11 repelling beads joined by 14 springs into two beads bridged by strands of 1, 2, 2, 4 and 5 springs

Classical beads a to k move in a plane. Each of the springs ab, ag, bc, bd, be, bk, cd, ce, cf, ch, fg, hi, ij, jk has the energy r²/2, and each of the 55 pairs of beads adds −ln r, r being their distance. Springs can cross. Enclose the lowest energy E₀.

Bounds are rounded outwards (lower ones down, upper ones up), the best c down, and energies in other dimensions up. Unless stated otherwise, gaps come from the printed bounds, and shares of the gap are rounded so that they add up.

For any w > 0, −ln r ≥ m(w) − wr²/2 with m = (1 + ln w)/2, and equality at w = 1/r². Giving each pair a weight w leaves Σ m(w) plus a quadratic form in the positions, with the matrix Ω = L − L(w), where L is the springs' graph Laplacian and L(w) that of the weights. So Ω ⪰ 0 proves E₀ ≥ Σ m(w).

Equal weights. The degrees are 2, 5, 5, 2, 2, 2, 2, 2, 2, 2, 2, and det(λ − L) = λ(λ − 1)(λ − 2)(λ⁴ − 12λ³ + 47λ² − 67λ + 22)(λ⁴ − 13λ³ + 55λ² − 90λ + 49). Its lowest nonzero root, 0.4601, must cover the eigenvalue 11w of L(w), so w = 0.04182 (rounded down) and E₀ ≥ −59.80.

Paths. There are 14, 22, 15, 4 pairs at graph distances D = 1, 2, 3, 4. Try w = c/D². By Cauchy–Schwarz a pair's r² is at most D times the sum of r² along a shortest path, so it loads each spring there by c/D, shared equally among such paths. The loads, divided by c, are
bk ch: 1 + 5/2 + (13/2)/3 + 2/4 = 6.1667
ab cf: 1 + 5/2 + 4/3 + 2/4 = 5.3333
bc: 1 + 4/2 + (7/2)/3 + 1/4 = 4.4167
hi jk: 1 + 2/2 + (9/2)/3 + 2/4 = 4
ag fg: 1 + 2/2 + 2/3 + 1/4 = 2.9167
bd be cd ce: 1 + (5/2)/2 + (3/2)/3 = 2.75
ij: 1 + 2/2 + (3/2)/3 + 1/4 = 2.75
Loads up to 1 keep Ω ⪰ 0, so c ≈ 0.1622. The unrounded c gives m ≈ −0.4096, −1.1027, −1.5082, −1.7959 and E₀ ≥ −59.81. Testing Ω directly allows c = 0.2457, for −48.38.

Free weights. E is convex in the Gram matrix of the beads, so its minimum in 10 dimensions is easy to find, and its unrounded distances give the best w, here rounded down.
pairs | D | r | w | m | r in 2D
ab cf | 1 | 2.591 | 0.148 | −0.4553 | 2.66
ag fg | 1 | 1.627 | 0.377 | 0.0122 | 1.68
bc | 1 | 1.427 | 0.49 | 0.1433 | 1.66
bd be cd ce | 1 | 1.403 | 0.508 | 0.1614 | 1.11–1.15
bk ch | 1 | 2.824 | 0.125 | −0.5397 | 2.87
hi jk | 1 | 1.995 | 0.251 | −0.1912 | 2.02
ij | 1 | 1.571 | 0.405 | 0.0481 | 1.63
ac bf | 2 | 3.129 | 0.102 | −0.6414 | 3.31
ad ae df ef | 2 | 3.055 | 0.107 | −0.6175 | 2.19–3.58
af | 2 | 2.155 | 0.215 | −0.2686 | 2.34
ak fh | 2 | 5.224 | 0.0366 | −1.1539 | 5.43
bg cg | 2 | 3.851 | 0.0674 | −0.8486 | 3.94
bh ck | 2 | 3.483 | 0.0824 | −0.7481 | 3.67
bj ci | 2 | 4.604 | 0.0471 | −1.0277 | 4.65
de | 2 | 2.087 | 0.229 | −0.2370 | 1.53
dh dk eh ek | 2 | 3.463 | 0.0833 | −0.7427 | 2.57–3.89
hj ik | 2 | 2.924 | 0.116 | −0.5771 | 3.03
ah fk | 3 | 5.793 | 0.0297 | −1.2583 | 6.07
aj fi | 3 | 7.077 | 0.0199 | −1.4585 | 7.30
bi cj | 3 | 4.842 | 0.0426 | −1.0780 | 4.93
dg eg | 3 | 3.995 | 0.0626 | −0.8855 | 3.06–4.59
di dj ei ej | 3 | 4.993 | 0.0401 | −1.1082 | 3.99–5.50
gh gk | 3 | 6.578 | 0.0231 | −1.3840 | 6.80
hk | 3 | 2.911 | 0.118 | −0.5685 | 3.14
ai fj | 4 | 7.313 | 0.0187 | −1.4896 | 7.55
gi gj | 4 | 8.304 | 0.0145 | −1.6168 | 8.53
Ω has the diagonal 0.839, 2.88, 2.88, 0.232, 0.232, 0.839, 0.911, 1.052, 1.005, 1.005, 1.052, and exact elimination finds only the positive pivots 0.839, 2.01, 2.79, 0.02, 0.005, 0.456, 0.003, 0.237, 0.01, 0.009. So E₀ ≥ −40.80. Weights of 14 digits (<0.01 s) give −40.75, and with the best of 150 descents in 2D,
−40.75 ≤ E₀ ≤ −39.81.

Relative to the spring energy, which the virial theorem fixes at 27.5, the gap is 73% with equal weights, 73% with paths, 31% with the best c and 3.4% with free weights. The relaxed optimum spans 4 dimensions (numerically), with Σx² = 79.7, 8.81, 2.30, 2.18 along its principal axes. The trial has Σx² = 85.6, 10.4. Of the gap, from unrounded values, 1.7% is the quadratic form Ω, and the tangents lose 98.3%, led by the rows of ad (25.3%), dh (19.1%) and bd (17.2%). The best energies found in 1D (−33.60) and in 3D (−40.71) obey the same bound.